Quantum bond vibrations in a C₂₀H₁₄⁺ skeleton with two six-membered rings and two eight-membered rings

In a Su–Schrieffer–Heeger model without Coulomb terms, 19 π electrons in all, each of spin ½, move on 20 carbon atoms, bonded along 1–2–3–4–5–6–7–8–1, 4–19–18–17–16–15–14–13–12–11–10–9–6, 5–20–11, 17–20. The one-electron matrix h has −t on each of the 23 bonds, and each t is the coordinate of its own untruncated oscillator, with the potential (t − 1)²/κ and the quantum ω. In units of an unstrained bond's hopping, κ = 1 and ω = 0.2. Enclose the ground energy E, counted from the free oscillators' zero-point energy.

Bounds are rounded outwards (lower ones down, upper ones up), and both terms of a bond's energy are rounded so as to lower it. The tables' gaps come from the printed numbers.

At t = 1, det(x + h) = (x − 1)²(x + 1)²(x − 2)(x + 2)(x³ − 3x − 1)(x³ − 3x + 1)(x⁴ + 3x³ − x² − 6x − 1)(x⁴ − 3x³ − x² + 6x − 1). The occupied Hückel levels are −2.508, −2.000, −1.879, −1.680, −1.532, −1.362, −1.000, −1.000, −0.347, −0.174, the last singly, which before rounding give −26.793. A Lewis structure that doubles 1–8, 2–3, 4–19, 5–20, 6–7, 9–10, 11–12, 13–14, 15–16, at t = 2, gives E ≤ −9·3 = −27.

At any geometry the electrons' energy is at least −tr|X| − μ, with X = h − μ, and tr|X| ≤ tr(A + XA⁻¹X)/2 for every matrix A > 0. That is quadratic in the t's, so H lies above a set of softened harmonic oscillators. For μ = 0 and a diagonal A, each atom adds −A/2. A bond gains −ct², with c the mean of 1/A on its two atoms, and its ground energy is −c/(1 − κc) + (ω/2)(√(1 − κc) − 1).
A = 2.5, as in McClelland's bound, gives E ≥ −20·1.25 − 23(0.6667 + 0.0226) = −40.8539. Better, take A = 2.4 on the 14 atoms with two bonds and 2.8 on the six atoms with three bonds:
ten bonds of type 2–2: c = 5/12, 1 − κc = 7/12, energy −0.7143 − 0.0237
eight bonds of type 2–3: c = 65/168, 1 − κc = 103/168, energy −0.6311 − 0.0217
five bonds of type 3–3: c = 5/14, 1 − κc = 9/14, energy −0.5556 − 0.0199
So E ≥ −(14·2.4 + 6·2.8)/2 − 10·0.738 − 8·0.6528 − 5·0.5755 = −40.6799.

From above, relaxing the bonds to t = 1 + κp, with p the bond order, moves the levels to −3.88, −3.15, −3.02, −2.73, −2.43, −2.07, −1.69, −1.64, −0.64, −0.26, at an elastic cost of 8.003. From the unrounded levels, that determinant gives E ≤ −34.762, and mixing in states with one phonon and one electron–hole pair gives E ≤ −34.973 (50 ms). The tables give upper minus lower bound relative to the upper bound's gain over Hückel, here 8.180. The choice A = |X|, with μ at the Fermi level, makes the inequality exact at one geometry, but here μ lies on the half-filled level, so |X| is singular. The first two rows are worked above, and the last bound is a separate certificate with a full matrix A.
A | E ≥ | gap
a number | −40.8539 | 72%
by number of bonds | −40.6799 | 70%
optimized (40 ms) | −36.063 | 13%

The optimized A leaves frequencies of 0.25 to 0.80 times ω. Against the determinant it loses 1.301, 28% of that in the potential's minimum and 72% in zero-point energy, while the phonon admixture gains 0.211. Uncertified:
bonds | relaxed t | mean t in the lower bound
1–2, 1–8, 13–14, 14–15 | 1.59 | 1.58
2–3, 7–8, 12–13, 15–16 | 1.71 | 1.67
3–4, 6–7, 11–12, 16–17 | 1.47 | 1.49
4–5, 5–6, 11–20, 17–20 | 1.44 | 1.45
4–19, 6–9, 10–11, 17–18 | 1.65 | 1.58
5–20 | 1.65 | 1.61
9–10, 18–19 | 1.64 | 1.68

one change | range of relaxed t | E ≥, optimized A | E ≤ | gap
ω = 0.03 | as above | −35.211 | −34.799 | 5.1%
ω = 0.3 | as above | −36.517 | −35.059 | 18%
ω = 0.5 | as above | −37.350 | −35.207 | 25%
ω = 1 | as above | −39.195 | −35.495 | 43%
κ = 0.1 | 1.05 to 1.07 | −27.811 | −27.620 | 23%
κ = 0.2 | 1.09 to 1.14 | −28.759 | −28.443 | 19%
κ = 0.3 | 1.14 to 1.21 | −29.692 | −29.264 | 17%
κ = 1.2 | 1.49 to 1.92 | −37.873 | −36.598 | 13%
κ = 1.5 | 1.48 to 2.28 | −40.600 | −39.056 | 13%